Bounds on the charge gap of a C₁₂H₁₂ hydrocarbon with one hexagon in the Hubbard model

The molecule is C₁₂H₁₂, with the SMILES C=CC=CC=C1C=CC(=C)C=C1. Its 12 carbons, numbered in that order, have one π orbital each, and the 12 bonds are 1–2–…–10, 11–12, 6–12 and 9–11. The Hamiltonian is H = −t Σ hᵢⱼ + U Σ nᵢ↑nᵢ↓, where hᵢⱼ = Σσ (c†ᵢσ cⱼσ + h.c.) hops along a bond. Here t = 1 and U = 4, so energies are in units of t.

E(N) is the lowest energy of this finite lattice model with N π electrons and any spin. We bound Δ = E(13) + E(11) − 2E(12), the model's ionization energy less its electron affinity.

Bounds are rounded outwards (lower ones down, upper ones up). Differences and percentages come from the printed numbers.

The Hückel levels are ±2.207, ±1.785, ±1.457, ±1, ±0.884 and ±0.197, so 12 free electrons close a shell below a gap of 0.394. Atom by atom, the frontier orbitals are (0.40, 0.08, −0.39, −0.16, 0.36, 0.23, −0.16, −0.26, 0.11, 0.53, −0.26, −0.16) at −0.197 and (0.40, −0.08, −0.39, 0.16, 0.36, −0.23, −0.16, 0.26, 0.11, −0.53, 0.26, −0.16) at 0.197. The graph is bipartite, so particle–hole symmetry gives E(13) = E(11) + 4.

energy | N = 11 | N = 12 | N = 13 | second difference
free electrons | −14.863 | −15.060 | −14.863 | 0.394
least interaction energy | 0 | 0 | 4 | 4
best determinant found (upper bounds) | −6.441 | −5.590 | −2.441 | 2.298
Lanczos vector (upper bounds) | −8.091 | −6.879 | −4.091 | 1.576

The Lanczos vectors have spins 1/2, 0 and 1/2. To prove Δ > 0, lower bounds on E(11) and E(13) must add up to more than 2×(−6.879) = −13.758. For each N we minimize ⟨H⟩ over moments for which ⟨A†B⟩ is a positive semidefinite matrix and ⟨A†(Σnᵢ − N)⟩ = 0, averaging over the symmetry (7↔12, 8↔11), and verify the dual solution in interval arithmetic. For N = 11 and 13 every multiplet has a member with total Sᶻ = ½, so that is fixed too. Rung 0 draws A and B from 1, cᵢσ, nᵢ, nᵢ↑nᵢ↓, cᵢ↑cᵢ↓ and the spins Sᵢ, and each later rung adds a family, all together with adjoints, spin-rotated images and i ↔ j.

rung | added | most moments | seconds | E(11) ≥ | E(12) ≥ | E(13) ≥ | Δ ≥ | Δ ≤
0 | – | 648 | 1.0 | −14.863 | −15.060 | −10.863 | −11.968 | 17.938
1 | nᵢ↓cᵢ↑ on the 12 atoms | 932 | 1.7 | −9.363 | −8.009 | −5.363 | −0.968 | 3.836
2 | Sᶻᵢcⱼ↑ + S⁻ᵢcⱼ↓ on the 12 bonds | 1896 | 8.9 | −8.745 | −7.419 | −4.745 | 0.268 | 2.656
3 | Sᶻᵢcₖ↑ + S⁻ᵢcₖ↓ on the 14 pairs i, k two bonds apart | 3634 | 44 | −8.570 | −7.183 | −4.570 | 0.618 | 2.184

Rung 2 is the first to prove Δ > 0. By the last, 12 electrons are favoured over both 11 and 13 for every chemical potential between −6.879 + 8.570 = 1.691 and −4.570 + 6.879 = 2.309. From rung 3 on, the interaction provably widens the free gap of 0.394. Rung 3 shows that the determinants' 2.298 is too high. The last brackets on the three energies are 0.479, 0.304 and 0.479 wide, which makes that on Δ 1.566 wide, or 99% of the trial states' |Δ|.

Rung 2 gives these bounds when it is told less about the sector.

rung 2 with | E(11) ≥ | E(12) ≥ | E(13) ≥ | Δ ≥ | Δ ≤
no condition on Sᶻ | −8.800 | −7.419 | −4.800 | 0.158 | 2.656
only ⟨Σnᵢ⟩ = N | −8.800 | −7.419 | −4.800 | 0.158 | 2.656

These are some of the last rung's uncertified moments, with the symmetry-averaged trial states' in brackets.

moment | N = 11 | N = 12 | N = 13
⟨n₁⟩ | 0.942 (0.960) | 1.000 (1.000) | 1.058 (1.040)
⟨n₂⟩ | 0.935 (0.958) | 1.000 (1.000) | 1.065 (1.042)
⟨n₃⟩ | 0.904 (0.907) | 1.000 (1.000) | 1.096 (1.093)
⟨n₄⟩ | 0.908 (0.912) | 1.000 (1.000) | 1.092 (1.088)
⟨n₅⟩ | 0.893 (0.863) | 1.000 (1.000) | 1.107 (1.137)
⟨n₆⟩ | 0.892 (0.872) | 1.000 (1.000) | 1.108 (1.128)
⟨n₇⟩ | 0.922 (0.924) | 1.000 (1.000) | 1.078 (1.076)
Σ⟨nᵢ↑nᵢ↓⟩ | 0.879 (0.998) | 1.170 (1.198) | 1.879 (1.998)

For other values of U rung 2 gives:

U | E(11) | E(12) | E(13) | Δ ≥ | trial Δ | Δ ≤
1 | [−12.676, −12.578] | [−12.425, −12.309] | [−11.676, −11.578] | 0.266 | 0.462 | 0.694
2 | [−10.997, −10.713] | [−10.336, −10.050] | [−8.997, −8.713] | 0.106 | 0.674 | 1.246
8 | [−6.529, −5.585] | [−4.480, −3.920] | [1.471, 2.415] | 2.782 | 4.670 | 5.790
16 | [−4.921, −3.954] | [−2.395, −2.041] | [11.079, 12.046] | 10.240 | 12.174 | 12.882